Three electrons on a ring with a barrier

Three electrons (ħ = m = 1) move in the continuum on a ring of circumference 12, with −6 ≤ x ≤ 6, in the potential v(x) = χ[−0.25, 0.25], where χ is 1 on its interval and 0 elsewhere. They have the softened Coulomb repulsion w(r) = 1/√(r² + 0.25) along the chord r = (12/π)|sin(πΔx/12)|. E is the lowest doublet without flux. What does a flux Φ of half a quantum do?

Bounds, including those on w and one-electron levels, are rounded outwards (lower ones down, upper ones up). Gaps come from the printed numbers.

The lowest one-electron levels are:
Φ | orbital | free wavenumber | energy to first order in v | certified at least
0 | 1 | 0 | 0 + 0.042 | 0.020
0 | 2, 3 | ±(1/6)π | 0.137 + 0.042 ± 0.041 | 0.137, 0.205
0 | 4, 5 | ±(1/3)π | 0.548 + 0.042 ± 0.040 | 0.550, 0.628
½ | 1, 2 | ±(1/12)π | 0.034 + 0.042 ± 0.042 | 0.034, 0.086
½ | 3, 4 | ±(1/4)π | 0.308 + 0.042 ± 0.041 | 0.309, 0.384
Dropping w gives E ≥ 2 × 0.020 + 0.137 = 0.177, and w ≥ w(12/π) ≥ 0.259 for each of three pairs raises that to 0.954.

A preliminary trial state gives E ≤ 1.42. Bazley's inequality w ≥ P[P(w + c)⁻¹P]⁻¹P − c holds for any projection P and shift c > 0. If P keeps the orbital products with energy under the cutoff 1.42 + 3c, all others stay at or above 1.42, and a finite matrix gives the bound. Projected singly, the pairs in the orbitals (1,1,2), even or odd under exchange, would trade means for harmonic means:
pair | number | ⟨w⟩ | 1/⟨1/(w + 0.3)⟩ − 0.3
(1,1) even | 1 | 0.617 | 0.471
(1,2) odd | 1.5 | 0.574 − 0.250 ≈ 0.324 | 0.311
(1,2) even | 0.5 | 0.574 + 0.250 ≈ 0.824 | 0.641
First order is about 0.177 + 0.617 + 1.5 × 0.324 + 0.5 × 0.824 ≈ 1.692. The cutoff 2.32 keeps 84 doublets and gives 1.406. The best trial state's main configurations in the first eight orbitals have these uncertified weights.
orbitals | energy | in that matrix's lowest state | in the best trial state
(1,1,2) | 2 × 0.020 + 0.137 = 0.177 | 0.6733 | 0.6629
(2,3,3) | 0.137 + 2 × 0.205 = 0.547 | 0.1209 | 0.1234
(1,2,3) | 0.020 + 0.137 + 0.205 = 0.362 | 0.0783 | 0.0788
(1,3,4) | 0.020 + 0.205 + 0.550 = 0.775 | 0.0428 | 0.0444
(1,2,5) | 0.020 + 0.137 + 0.628 = 0.785 | 0.0418 | 0.0434
(1,1,4) | 2 × 0.020 + 0.550 = 0.590 | 0.0180 | 0.0185
(2,3,5) | 0.137 + 0.205 + 0.628 = 0.970 | 0.0058 | 0.0063
all others | – | 0.0191 | 0.0223

Rayleigh–Ritz gives upper bounds, and gaps are relative to w's effect, 1.23.
c | cutoff | states | lower | upper | gap | time
0.3 | 2.32 | 84 | 1.4060 | 1.4105 | 0.37% | 30 ms
1 | 4.42 | 244 | 1.4082 | 1.4095 | 0.11% | 60 ms
3 | 10.42 | 913 | 1.40899 | 1.40912 | 0.011% | 0.37 s
So 1.40899 ≤ E ≤ 1.40912. The trial state has ⟨Σw⟩ ≈ 1.08 and largest natural occupations 1.563, 0.956, 0.383, 0.058.

The same method encloses the other states.
state | bound without w | main orbitals and weight | lower | upper | minus E
lowest quartet at Φ = 0 | 0.362 | (1,2,3), 98% | 1.409440 | 1.409459 | [0.000320, 0.000469]
lowest doublet at Φ = ½ | 0.154 | (1,1,2), 66% | 1.38368 | 1.38381 | [−0.02544, −0.02518]
lowest quartet at Φ = ½ | 0.429 | (1,2,3), 97% | 1.471148 | 1.471161 | [0.062028, 0.062171]
The flux lowers the ground state by between 0.02518 and 0.02544. The ground state is a doublet at both fluxes.

Other repulsions give:
w | ground state at Φ = 0 | at Φ = ½ | shift
0.1/√(r² + 0.25) | doublet [0.32548, 0.32555] | doublet [0.30215, 0.30223] | [−0.02340, −0.02325]
0.25/√(r² + 0.25) | doublet [0.53111, 0.53136] | doublet [0.50794, 0.50819] | [−0.02342, −0.02292]
0.5/√(r² + 0.25) | doublet [0.84448, 0.84493] | doublet [0.82068, 0.82112] | [−0.02425, −0.02336]
1.5/√(r² + 0.25) | quartet [1.91790, 1.91801] | doublet [1.90965, 1.90986] | [−0.00836, −0.00804]